A wire network of nine cells at flux 1/5 per square

· 1 2 3 4
5 5 2 6 7
8 9 9 · ·

Equal digits mark the unit squares of one cell, and thin wires follow the cells' outlines. With f = 1/5 flux quanta per square, bound the lowest eigenvalue λ of (−i d/ds − a)², where a is the vector potential along a wire and junctions are Kirchhoff. In a superconductor, λ sets the Little–Parks shift of Tc.

Bounds are rounded outwards (lower ones down, upper ones up). Percentages come from the printed bounds.

From the picture's lower left corner, the junctions are at A(2, 3), B(3, 3), C(4, 3), D(1, 2), E(2, 2), F(3, 2), G(4, 2), H(5, 2), I(0, 1), J(1, 1), K(2, 1), L(3, 1), M(4, 1), N(1, 0). A ring of length P whose flux is δ from an integer costs at least (2πδ/P)². Share out each wire's kinetic energy among rings:

cells enclosed | wires | P | flux | level | share | share×level ≥
1 | AD AE DE | 4 | 1/5 | π²/100 | 3/10 | 0.0296
2 | AB AE BF EK FL KL | 6 | 2/5 | 4π²/225 | 1/5 | 0.0350
4 | CG CH GH | 4 | 1/5 | π²/100 | 1/10 | 0.0098
5 | DE DI EK IJ JK | 6 | 2/5 | 4π²/225 | 1/10 | 0.0175
8 | IJ IN JN | 4 | 1/5 | π²/100 | 2/5 | 0.0394
9 | JK JN KL LN | 6 | 2/5 | 4π²/225 | 3/10 | 0.0526
1, 2 | AB AD BF DE EK FL KL | 8 | 3/5 | π²/100 | 1/10 | 0.0098
1, 5 | AD AE DI EK IJ JK | 8 | 3/5 | π²/100 | 1/5 | 0.0197
2, 6 | AB AE BF EK FG GM KL LM | 8 | 3/5 | π²/100 | 1/10 | 0.0098
3, 4 | BC BF CH FG GH | 6 | 2/5 | 4π²/225 | 1/5 | 0.0350
3, 6 | BC BF CG FL GM LM | 6 | 2/5 | 4π²/225 | 1/5 | 0.0350
4, 7 | CG CH GM HM | 6 | 2/5 | 4π²/225 | 3/10 | 0.0526
5, 8 | DE DI EK IN JK JN | 8 | 3/5 | π²/100 | 1/5 | 0.0197
6, 7 | FG FL GH HM LM | 6 | 2/5 | 4π²/225 | 1/5 | 0.0350
8, 9 | IJ IN JK KL LN | 8 | 3/5 | π²/100 | 1/10 | 0.0098
1, 2, 3, 5, 6 | AB AD BC CG DI GM IJ JK KL LM | 12 | 7/5 | π²/225 | 1/10 | 0.0043
1, 2, 5, 8, 9 | AB AD BF DI FL IN LN | 12 | 8/5 | π²/225 | 1/5 | 0.0087
2, 3, 5, 6, 9 | AB AE BC CG DE DI GM IJ JN LM LN | 14 | 8/5 | 4π²/1225 | 1/10 | 0.0032
2, 3, 5, 8, 9 | AB AE BC CG DE DI FG FL IN LN | 14 | 8/5 | 4π²/1225 | 1/10 | 0.0032
1, 2, 3, 4, 6, 7 | AB AD BC CH DE EK HM KL LM | 12 | 7/5 | π²/225 | 1/10 | 0.0043

No wire's shares may exceed 1 in all, and each wire collects share×level from every ring through it. The phase θ is for later.

wire | cells beside it | ℓ | θ = 2πf∫x dy | share used | cost per probability
AB | 2 | 1 | 0 | 1 | 0.0350 + 0.0098 + 0.0098 + 0.0043 + 0.0087 + 0.0032 + 0.0032 + 0.0043 = 0.0783
AD | 1 | 2 | −2π/5 | 1 | 0.0296 + 0.0098 + 0.0197 + 0.0043 + 0.0087 + 0.0043 = 0.0764
AE | 1, 2 | 1 | −4π/5 | 1 | 0.0296 + 0.0350 + 0.0197 + 0.0098 + 0.0032 + 0.0032 = 0.1005
BC | 3 | 1 | 0 | 4/5 | 0.0350 + 0.0350 + 0.0043 + 0.0032 + 0.0032 + 0.0043 = 0.0850
BF | 2, 3 | 1 | −6π/5 | 1 | 0.0350 + 0.0098 + 0.0098 + 0.0350 + 0.0350 + 0.0087 = 0.1333
CG | 3, 4 | 1 | −8π/5 | 9/10 | 0.0098 + 0.0350 + 0.0526 + 0.0043 + 0.0032 + 0.0032 = 0.1081
CH | 4 | 2 | −2π | 7/10 | 0.0098 + 0.0350 + 0.0526 + 0.0043 = 0.1017
DE | 1, 5 | 1 | 0 | 1 | 0.0296 + 0.0175 + 0.0098 + 0.0197 + 0.0032 + 0.0032 + 0.0043 = 0.0873
DI | 5 | 2 | 0 | 1 | 0.0175 + 0.0197 + 0.0197 + 0.0043 + 0.0087 + 0.0032 + 0.0032 = 0.0763
EK | 2, 5 | 1 | −4π/5 | 1 | 0.0350 + 0.0175 + 0.0098 + 0.0197 + 0.0098 + 0.0197 + 0.0043 = 0.1158
FG | 3, 6 | 1 | 0 | 3/5 | 0.0098 + 0.0350 + 0.0350 + 0.0032 = 0.0830
FL | 2, 6 | 1 | −6π/5 | 1 | 0.0350 + 0.0098 + 0.0350 + 0.0350 + 0.0087 + 0.0032 = 0.1267
GH | 4, 7 | 1 | 0 | 1/2 | 0.0098 + 0.0350 + 0.0350 = 0.0798
GM | 6, 7 | 1 | −8π/5 | 4/5 | 0.0098 + 0.0350 + 0.0526 + 0.0043 + 0.0032 = 0.1049
HM | 7 | 2 | −2π | 3/5 | 0.0526 + 0.0350 + 0.0043 = 0.0919
IJ | 5, 8 | 1 | 0 | 1 | 0.0175 + 0.0394 + 0.0197 + 0.0098 + 0.0043 + 0.0032 = 0.0939
IN | 8 | 2 | 0 | 1 | 0.0394 + 0.0197 + 0.0098 + 0.0087 + 0.0032 = 0.0808
JK | 5, 9 | 1 | 0 | 1 | 0.0175 + 0.0526 + 0.0197 + 0.0197 + 0.0098 + 0.0043 = 0.1236
JN | 8, 9 | 1 | −2π/5 | 1 | 0.0394 + 0.0526 + 0.0197 + 0.0032 = 0.1149
KL | 2, 9 | 1 | 0 | 1 | 0.0350 + 0.0526 + 0.0098 + 0.0098 + 0.0098 + 0.0043 + 0.0043 = 0.1256
LM | 6 | 1 | 0 | 4/5 | 0.0098 + 0.0350 + 0.0350 + 0.0043 + 0.0032 + 0.0043 = 0.0916
LN | 9 | 3 | −6π/5 | 4/5 | 0.0526 + 0.0098 + 0.0087 + 0.0032 + 0.0032 = 0.0775

The cheapest wire bounds the whole, so λ ≥ 0.0763, set by DI. From above, London's trial state has constant modulus. If its phase winds (0, 1, 0, 0, 1, 0, 0, 0, 0) times around the cells, its loop currents 2πj obey Kirchhoff's equations, with lengths as resistances and winding − flux as the source:

4j₁ − j₂ − j₅ = −1/5
−j₁ + 6j₂ − j₃ − j₅ − j₆ − j₉ = 1 − 2/5
−j₂ + 4j₃ − j₄ − j₆ = −1/5
−j₃ + 4j₄ − j₇ = −1/5
−j₁ − j₂ + 6j₅ − j₈ − j₉ = 1 − 2/5
−j₂ − j₃ + 4j₆ − j₇ = −1/5
−j₄ − j₆ + 4j₇ = −1/5
−j₅ + 4j₈ − j₉ = −1/5
−j₂ − j₅ − j₈ + 6j₉ = −2/5

Thus j ≈ (−0.0029, 0.0871, −0.0673, −0.0891, 0.1014, −0.0673, −0.0891, −0.0349, −0.0411), and Σj×(right side) ≈ 0.1997. Times 4π², over the total length 29, this gives λ ≤ 0.2719. The windings (0, 1, 0, 0, 0, 0, 0, 0, 0) give the next-lowest value, 0.2805.

Solving on each wire gives an exact count. The levels below k² number Σ⌊kℓ/π⌋ plus the negative pivots of the Hermitian matrix with diagonal Σ cot kℓ and off-diagonals −Σexp(iθ)/sin kℓ.

Here every kℓ is below π, so only the pivots count.

k | pivots, A to N | count
0.4643 | 4.74, 4.94, 3.73, 3.07, 2.51, 4.42, 5.10, 1.78, 2.43, 3.94, 2.76, 3.57, 0.951, 0.0028 | 0
0.4644 | 4.74, 4.94, 3.73, 3.07, 2.51, 4.42, 5.10, 1.78, 2.43, 3.94, 2.76, 3.57, 0.948, −7.0×10⁻⁵ | 1

The count gives 0.215574 ≤ λ ≤ 0.215668. The rings reach 35% of that upper bound, and London's exceeds it by 26%.

The three methods at this and other fields:

flux f | rings' bound, best shares | λ | London's bound | windings
1/12 | 0.0417 | 0.0862 to 0.0863 | 0.0912 | (0, 0, 0, 0, 0, 0, 0, 0, 0)
1/6 | 0.0973 | 0.187 to 0.188 | 0.213 | (0, 1, 0, 0, 0, 0, 0, 0, 0)
1/5 | 0.0813 | 0.215574 to 0.215668 | 0.272 | (0, 1, 0, 0, 1, 0, 0, 0, 0)
1/4 | 0.116 | 0.233 to 0.234 | 0.313 | (0, 1, 0, 0, 1, 0, 0, 0, 0)
1/3 | 0.0741 | 0.235 to 0.236 | 0.356 | (0, 1, 0, 0, 1, 0, 1, 0, 1)
5/12 | 0.0652 | 0.232 to 0.233 | 0.372 | (0, 1, 0, 1, 1, 1, 0, 0, 1)
1/2 | 0.111 | 0.252 to 0.253 | 0.404 | (0, 1, 0, 1, 1, 1, 0, 1, 1)